Bounds on BH₃⁶⁺ (centred triangle, R = 1.25 bohr) carried over from other molecules

Two electrons move in the continuum around fixed nuclei: H(1), H(2) and H(3) form an equilateral triangle, at a distance R from B at its centre, where R = 1.25. In atomic units Ĥ = h₁ + h₂ + 1/r₁₂, with h = −∇²/2 − 5/r_B − 1/r_H(1) − 1/r_H(2) − 1/r_H(3). Energies omit the nuclear repulsion, 3·5/1.25 + 3·1/2.165 ≈ 13.386. The point group is D3h, with B at (0, 0, 0), H(1) at (1.25, 0, 0), H(2) at (−0.63, 1.08, 0) and H(3) at (−0.63, −1.08, 0). How well do certified results for other charges and sizes bound the energy E of its lowest singlet and triplet, with no new integral?

Bounds are rounded outwards (lower ones down, upper ones up), with L/κ and its weighted sum rounded down and the cost of missing charge up. Percentages come from the printed numbers.

Let another molecule have the certified lower bound L, and fit on some of these centres when enlarged κ times. Scaling gives κT − ΣZ/r + 1/r₁₂ ≥ L/κ with its charges Z, where T is the kinetic energy. Averaging over equivalent placings shares those charges out. From a library of solved molecules of comparable charge and size, a linear program picks some, with weights w that use no more repulsion than Ĥ has (Σw ≤ 1), and leave a share t = 1 − Σwκ ≥ 0 of T. If charges totalling z are missing once w is rounded down, they and tT are bounded like a hydrogenic atom, which costs z²/t for singlets and 5z²/(8t) for triplets. Then E is at least Σ wL/κ less that cost. Each row names a molecule, its charges and the centres that it is put on, and κ is the first two centres' distance here over that in the molecule (rounded up if irrational).

singlets of diatomics | L | κ | Z at B | Z at H(1) | L/κ | w
LiHe³⁺ (3, 2) on B, H(1) | −8.896 | 1.25/2.5 = 0.5 | 3 | 2/3 | −17.792 | 0.1
BeLi⁵⁺ (4, 3) on B, H(1) | −18.705 | 1.25/1.25 = 1 | 4 | 1 | −18.705 | 0.2
BHe⁵⁺ (5, 2) on B, H(1) | −25.252 | 1.25/1.25 = 1 | 5 | 2/3 | −25.252 | 0.5
NC¹¹⁺ (7, 6) on B, H(1) | −56.939 | 1.25/1 = 1.25 | 7 | 2 | −45.552 | 0.2
weighted sum |  | 1 | 5 | 1 | −27.2566 | 1

No charge is missing, so E ≥ −27.2566.

singlets of up to three centres | L | κ | Z at B | Z at H(1) | L/κ | w
BeHe₂⁶⁺ (2, 4, 2) on H(1), B, H(2) | −19.019 | 1.25/1.5 = 5/6 | 4 | 4/3 | −22.823 | 0.325
BHe⁵⁺ (5, 2) on B, H(1) | −25.252 | 1.25/1.25 = 1 | 5 | 2/3 | −25.252 | 0.587
NC¹¹⁺ (7, 6) on B, H(1) | −56.939 | 1.25/1 = 1.25 | 7 | 2 | −45.552 | 0.087
weighted sum |  | 11599/12000 | 4.844 | 749/750 | −26.2035 | 0.999

With z = 0.156 + 3·1/750 and t = 401/12000, E ≥ −26.2035 − 0.7661 = −26.9696.

singlets of up to four centres | L | κ | Z at B | Z at H(1) | L/κ | w
BeHe₂⁶⁺ (2, 4, 2) on H(1), B, H(2) | −19.019 | 1.25/1.5 = 5/6 | 4 | 4/3 | −22.823 | 3/11
BHe⁵⁺ (5, 2) on B, H(1) | −25.252 | 1.25/1.25 = 1 | 5 | 2/3 | −25.252 | 6/11
NC¹¹⁺ (7, 6) on B, H(1) | −56.939 | 1.25/1 = 1.25 | 7 | 2 | −45.552 | 1/11
CH₃⁷⁺ (6, 1, 1, 1) on B, H(1), H(2), H(3) | −38.408 | 1.25/1 = 1.25 | 6 | 1 | −30.727 | 1/11
weighted sum |  | 1 | 5 | 1 | −26.9328 | 1

No charge is missing, so E ≥ −26.9328. From above, the library's best singlet trial function for this shape, that of CH₃⁷⁺ (6, 1, 1, 1) on B, H(1), H(2), H(3), with κ = 1.25, has T ≤ 32.403, 1/r₁₂ ≤ 3.439 and Σ1/r ≥ 11.374 at B and 2.001 at H(1)/H(2)/H(3), so E ≤ 32.403/1.25² + (3.439 − 5·11.374 − 3·2.001)/1.25 ≤ −26.809.

triplets of diatomics | L | κ | Z at B | Z at H(1) | L/κ | w
BeLi⁵⁺ (4, 3) on B, H(1) | −17.246 | 1.25/1.25 = 1 | 4 | 1 | −17.246 | 1/3
BHe⁵⁺ (5, 2) on B, H(1) | −19.284 | 1.25/1.25 = 1 | 5 | 2/3 | −19.284 | 1/3
CBe⁸⁺ (6, 4) on B, H(1) | −33.279 | 1.25/1.25 = 1 | 6 | 4/3 | −33.279 | 1/3
weighted sum |  | 1 | 5 | 1 | −23.2697 | 1

No charge is missing, so E ≥ −23.2697.

triplets of up to three centres | L | κ | Z at B | Z at H(1) | L/κ | w
LiH₂³⁺ (1, 3, 1) on H(1), B, H(2) | −6.895 | 1.25/2.5 = 0.5 | 3 | 2/3 | −13.790 | 1/18
CH₂⁶⁺ (1, 6, 1) on H(1), B, H(2) | −25.576 | 1.25/1 = 1.25 | 6 | 2/3 | −20.461 | 4/9
BeHe₂⁶⁺ (2, 4, 2) on H(1), B, H(2) | −15.496 | 1.25/1.5 = 5/6 | 4 | 4/3 | −18.596 | 1/3
BHe₂⁷⁺ (2, 5, 2) on H(1), B, H(2) | −20.864 | 1.25/1.5 = 5/6 | 5 | 4/3 | −25.037 | 1/6
weighted sum |  | 1 | 5 | 1 | −20.2314 | 1

No charge is missing, so E ≥ −20.2314.

triplets of up to four centres | L | κ | Z at B | Z at H(1) | L/κ | w
LiH₃⁴⁺ (3, 1, 1, 1) on B, H(1), H(2), H(3) | −7.554 | 1.25/2.5 = 0.5 | 3 | 1 | −15.108 | 1/3
CH₃⁷⁺ (6, 1, 1, 1) on B, H(1), H(2), H(3) | −27.237 | 1.25/1 = 1.25 | 6 | 1 | −21.790 | 2/3
weighted sum |  | 1 | 5 | 1 | −19.5627 | 1

No charge is missing, so E ≥ −19.5627. From above, the library's best triplet trial function for this shape, that of CH₃⁷⁺ (6, 1, 1, 1) on B, H(1), H(2), H(3), with κ = 1.25, has T ≤ 21.872, 1/r₁₂ ≤ 1.284 and Σ1/r ≥ 7.370 at B and 2.055 at H(1)/H(2)/H(3), so E ≤ 21.872/1.25² + (1.284 − 5·7.370 − 3·2.055)/1.25 ≤ −19.386.

Solving this system directly shows the losses. In brackets is each bound's distance from the direct upper bound, relative to the ionization energy (the ion's ground energy, from a separate trial function, less this level's upper bound: −14.900 + 26.832 = 11.932 for ¹A₁′, −14.900 + 19.417 = 4.517 for ³E′):

spin | direct enclosure | direct, without electron repulsion | carried lower bounds | carried upper bound
singlet | [−26.83226882, −26.83226084] | −29.808 (25%) | −27.2566 (3.6%), −26.9696 (1.2%), −26.9328 (0.84%) | −26.809 (0.19%)
triplet | [−19.417838, −19.417330] | −20.520 (24%) | −23.2697 (85%), −20.2314 (18%), −19.5627 (3.2%) | −19.386 (0.69%)

The carried bounds alone put the triplet at least 7.2463 above the singlet.